Two-electron density-matrix bounds for triplet H₂AlB with Al–B at 2.5 Å, (4e, 6o)

The model geometry, chosen for the triplet, is planar C2v, with these bond lengths in Å: Al–B 2.08; each Al–H 1.59. Angle: H1–Al–H2 125°. From there Al–B is set to 2.5 Å, the pieces moving rigidly. H is the Coulomb Hamiltonian of 4 electrons in the 6 natural orbitals of a ³B₁ CASSCF/cc-pVDZ solution, with 8 inner orbitals (5 a₁, 1 b₁, 2 b₂) kept full. This finite model is defined by its integrals in double precision, and its lower bounds say nothing about the continuum.

Orbitals (C2v labels; main atomic weights):
1 (a₁): σ(Al–B); B 2s 70%, Al 3p 19%
2 (a₁): mixed; B 2p 60%, B 2s 20%
3 (b₁): π(Al–B); B 2p 83%, Al 3p 15%
4 (b₂): B 2p
5 (a₁): σ*(Al–B); B 2p 34%, Al 3p 25%, Al 3s 21%
6 (b₁): π*(Al–B); Al 3p 57%, B 2p 16%, non-valence 27%

The determinant Φ with occupations |211000⟩ and unpaired spins up lies at −267.5973 hartree. E is H's lowest triplet eigenvalue, in millihartree (mEh) from there, and −E will be called the correlation energy. How closely does each positivity condition bound E, and what does it forbid?

Energy bounds are rounded outwards (lower ones down, upper ones up). The gaps and percentages that follow come from the printed numbers, and are rounded up where marked ≤ and down where marked ≥.

⟨H⟩ is linear in the one- and two-electron density matrices (the moments), so its minimum under conditions that every state obeys is a lower bound, here certified in interval arithmetic. The minimizing moments are called the optimum. With annihilators a, occupations n = a†a and their total N, ⟨B†B⟩ ≥ 0 for any linear combination B of monomials aa (D), a†a† (Q) or a†a (G). For aaa (T1) or a†aa (T2), the three-electron terms cancel in ⟨B†B + BB†⟩ ≥ 0. With S_z = S = 1, the sum rules are ⟨X(N↑ − 3)⟩ = ⟨X(N↓ − 1)⟩ = ⟨XS₊⟩ = 0 for X = 1 or a†a. They fix 3 ↑↑, 3 ↑↓ and 0 ↓↓ electron pairs, and 3, 15 and 10 hole pairs. The 314 distinct moments fill blocks of these sizes.
operators | A₁ | A₂ | B₁ | B₂
D, Q, ΔS_z = 0 | 14 | 4 | 12 | 6
D, Q, ΔS_z = ±1 | 4 | 2 | 6 | 3
G, ΔS_z = 0 | 28 | 8 | 24 | 12
G, ΔS_z = ±1 | 14 | 4 | 12 | 6
T1, ΔS_z = ±1/2 | 27 | 18 | 28 | 17
T1, ΔS_z = ±3/2 | 4 | 6 | 6 | 4
T2, ΔS_z = ±1/2 | 99 | 54 | 96 | 57
T2, ΔS_z = ±3/2 | 27 | 18 | 28 | 17

H couples Φ by V = 80 mEh to a function with occupations |011200⟩ that lies Δ = 658 above it, so those two alone reach about Δ/2 − √(V² + Δ²/4) = −9.6. Full CI (30 ³B₁ functions) gives a state Ψ with the leading weights |211000⟩ 0.942, |011200⟩ 0.013, |111010⟩ 0.011, |120001⟩ 0.0092, |101200⟩ 0.0054, |102001⟩ 0.0048 and occupations 1.927, 0.993, 0.988, 0.037, 0.030, 0.025. Ψ proves E ≤ −40.8937 and is numerically exact, so a lower bound's gap to that is its own slack. Among cheaper upper bounds, CISD (21 functions) gives −40.13 and CISDT (29 functions) gives −40.715, with excitations counted by orbital occupations.

In the ladder, Pauli caps each spin orbital at one electron. An eigenvalue is the least value of a condition's mean square over B with coefficients of norm 1, and the last column has those below −10⁻⁵ of the next two conditions, at each optimum.
conditions | E ≥ | gap | gap over −E | seconds | eigenvalues
D | −400 | 359.1063 | 878% | 0.07 | Q −0.93, G −2.1
D+Pauli | −231.4 | 190.5063 | 466% | 0.09 | Q −0.40, G −0.98
DQ | −94.0 | 53.1063 | 130% | 0.2 | G −0.15, T1 −0.13
DG | −42.030 | 1.1363 | 2.8% | 0.4 | T1 −0.0048
DQG | −42.030 | 1.1363 | 2.8% | 0.5 | T1 −0.0048, T2 −0.0080
DQG+T1 | −41.210 | 0.3163 | 0.77% | 0.8 | T2 −0.0014
DQG+T2 | −40.8938 | 0.0001 | ≤ 0.00025% | 3.0 | –
DQG+T1+T2 | −40.8938 | 0.0001 | ≤ 0.00025% | 2.7 | –

The D+Pauli optimum violates Q, for example on orbitals 1 [σ(Al–B)] and 2 [mixed]. Take B₁ = a†₁↑a†₁↓ and B₂ = a†₂↑a†₂↓.
rounded mean of | Ψ | D+Pauli
B₁†B₁ = (1−n₁↑)(1−n₁↓) = 1 − n₁↑ − n₁↓ + n₁↑n₁↓ | 0.019 | 0.153
B₂†B₂ = (1−n₂↑)(1−n₂↓) = 1 − n₂↑ − n₂↓ + n₂↑n₂↓ | 0.016 | 0.093
B₁†B₂ = a₁↓a₁↑a†₂↑a†₂↓ = a†₂↑a†₂↓a₁↓a₁↑ | 0.000 | −0.492
In the last column the cross term's size exceeds the Cauchy–Schwarz limit √(0.153×0.093) = 0.119. For B = B₁ + B₂, ⟨B†B⟩ = 0.153 + 0.093 − 2×0.492 = −0.738, against 0.035 in Ψ. In all, Q closes 72% of the D+Pauli gap. Imposing this 2×2 block alone gives E ≥ −195.6, or 26% of the gain from Q. All of Q on these 2 orbitals gives E ≥ −182.8, or 35% of that gain.

The DQ optimum violates G, for example on orbitals 5 [σ*(Al–B)] and 6 [π*(Al–B)]. For B = a†₅↑a₆↑, B†B = (1−n₅↑)n₆↑ = n₆↑ − n₅↑n₆↑ has the mean 0.017 in Ψ, but −0.057 in that optimum. In all, G closes 98% of the DQ gap. Imposing this inequality alone gives E ≥ −91.7, or 4.4% of the gain from G. All of G on these 2 orbitals gives E ≥ −90.6, or 6.5% of that gain.

Q adds next to nothing to DG.

The DQG optimum violates T1, for example on orbitals 1 [σ(Al–B)], 2 [mixed], 3 [π(Al–B)], 5 [σ*(Al–B)] and 6 [π*(Al–B)]. Take B₁ = a₅↑a₂↑a₁↑ and B₂ = a₆↑a₃↑a₂↑ (braces are anticommutators).
rounded mean of | Ψ | DQG
{B₁†, B₁} = n₁↑n₂↑n₅↑ + (1−n₁↑)(1−n₂↑)(1−n₅↑) = 1 − n₁↑ − n₂↑ − n₅↑ + n₁↑n₂↑ + n₁↑n₅↑ + n₂↑n₅↑ | 0.0020 | 0.0001
{B₂†, B₂} = n₂↑n₃↑n₆↑ + (1−n₂↑)(1−n₃↑)(1−n₆↑) | 0.0013 | 0.0000
{B₁†, B₂} = −[n₂↑ + (1−n₂↑)]a†₁↑a†₅↑a₆↑a₃↑ = −a†₁↑a†₅↑a₆↑a₃↑ | 0.0014 | 0.0029
In the last column B₂ has a mean square of about zero, which by Cauchy–Schwarz leaves no room for such a cross term. For B = B₁ − B₂, ⟨B†B + BB†⟩ = 0.0001 + 0.0000 − 2×0.0029 = −0.0057, against 0.0005 in Ψ. In all, T1 closes 72% of the DQG gap. Imposing this 2×2 block alone gives E ≥ −41.966, or 7.8% of the gain from T1. All of T1 on these 5 orbitals gives E ≥ −41.383, or 79% of that gain.

The DQG optimum violates T2, for example on orbitals 3 [π(Al–B)] and 6 [π*(Al–B)]. For B = a†₃↓a₆↑a₃↑, {B†, B} = n₃↑(1−n₃↓)n₆↑ + (1−n₃↑)n₃↓(1−n₆↑) = n₃↓ − n₃↑n₃↓ + n₃↑n₆↑ − n₃↓n₆↑ has the mean 0.003 in Ψ, but −0.003 in that optimum. In all, T2 closes 99.99% of the DQG gap. Imposing this inequality alone gives E ≥ −42.008, or 1.9% of the gain from T2. All of T2 on these 2 orbitals gives E ≥ −42.003, or 2.4% of that gain.

The DQG+T1 optimum violates T2, for example on orbitals 1 [σ(Al–B)], 3 [π(Al–B)], 5 [σ*(Al–B)] and 6 [π*(Al–B)]. Take B₁ = a†₁↓a₆↑a₅↑, B₂ = a†₆↓a₆↑a₃↑ and B₃ = a†₃↓a₆↑a₃↑.
rounded mean of | Ψ | DQG+T1
{B₁†, B₁} = (1−n₁↓)n₅↑n₆↑ + n₁↓(1−n₅↑)(1−n₆↑) = n₁↓ − n₁↓n₅↑ − n₁↓n₆↑ + n₅↑n₆↑ | 0.94212 | 0.94119
{B₂†, B₂} = n₃↑n₆↑(1−n₆↓) + (1−n₃↑)(1−n₆↑)n₆↓ | 0.00562 | 0.00524
{B₃†, B₃} = n₃↑(1−n₃↓)n₆↑ + (1−n₃↑)n₃↓(1−n₆↑) | 0.00277 | 0.00201
{B₁†, B₂} = [n₆↑ + (1−n₆↑)]a†₅↑a†₆↓a₃↑a₁↓ = a†₅↑a†₆↓a₃↑a₁↓ | 0.01571 | 0.01727
{B₁†, B₃} = −[n₆↑ + (1−n₆↑)]a†₃↓a†₅↑a₃↑a₁↓ = −a†₃↓a†₅↑a₃↑a₁↓ | 0.04046 | 0.03932
{B₂†, B₃} = −[n₃↑n₆↑ − (1−n₃↑)(1−n₆↑)]a†₃↓a₆↓ = (1 − n₃↑ − n₆↑)a†₃↓a₆↓ | −0.00096 | −0.00075
For B = B₁ − 6B₂ − 19B₃, the last column gives ⟨B†B + BB†⟩ = 0.94119 + 36×0.00524 + 361×0.00201 − 12×0.01727 − 38×0.03932 − 228×0.00075 = −0.01696, against 0.19953 in Ψ. In all, T2 closes 99.97% of the DQG+T1 gap. Imposing this 3×3 block alone gains next to nothing. All of T2 on these 4 orbitals gives E ≥ −41.208, or 0.6% of the gain from T2.

The optima's moments, here and above, are uncertified. In this selection, n with no arrow counts both spins, and S is an orbital's spin.
rounded mean of | Ψ | DQG+T1+T2 | DQG+T1 | DQG | DQ
n₁ | 1.927 | 1.927 | 1.925 | 1.922 | 1.783
n₂ | 0.993 | 0.993 | 0.991 | 0.990 | 0.991
n₃ | 0.988 | 0.988 | 0.986 | 0.982 | 0.834
n₄ | 0.037 | 0.037 | 0.042 | 0.048 | 0.235
n₅ | 0.030 | 0.030 | 0.030 | 0.032 | 0.086
n₆ | 0.025 | 0.025 | 0.026 | 0.026 | 0.071
a†₄↑a†₄↓a₁↓a₁↑ | −0.111 | −0.111 | −0.112 | −0.114 | −0.211
a†₅↑a†₅↓a₁↓a₁↑ | −0.064 | −0.064 | −0.065 | −0.067 | −0.091
a†₆↑a†₆↓a₁↓a₁↑ | −0.028 | −0.028 | −0.030 | −0.024 | −0.018
S₂·S₃ | 0.234 | 0.234 | 0.233 | 0.234 | 0.203
S₁·S₆ | 0.004 | 0.004 | 0.004 | 0.003 | 0.000

So −40.8938 ≤ E ≤ −40.8937. CISD provably holds at least 40.13/42.030 ≥ 95.4% of the correlation energy by DQG, and 40.13/40.8938 ≥ 98.1% by DQG+T1+T2.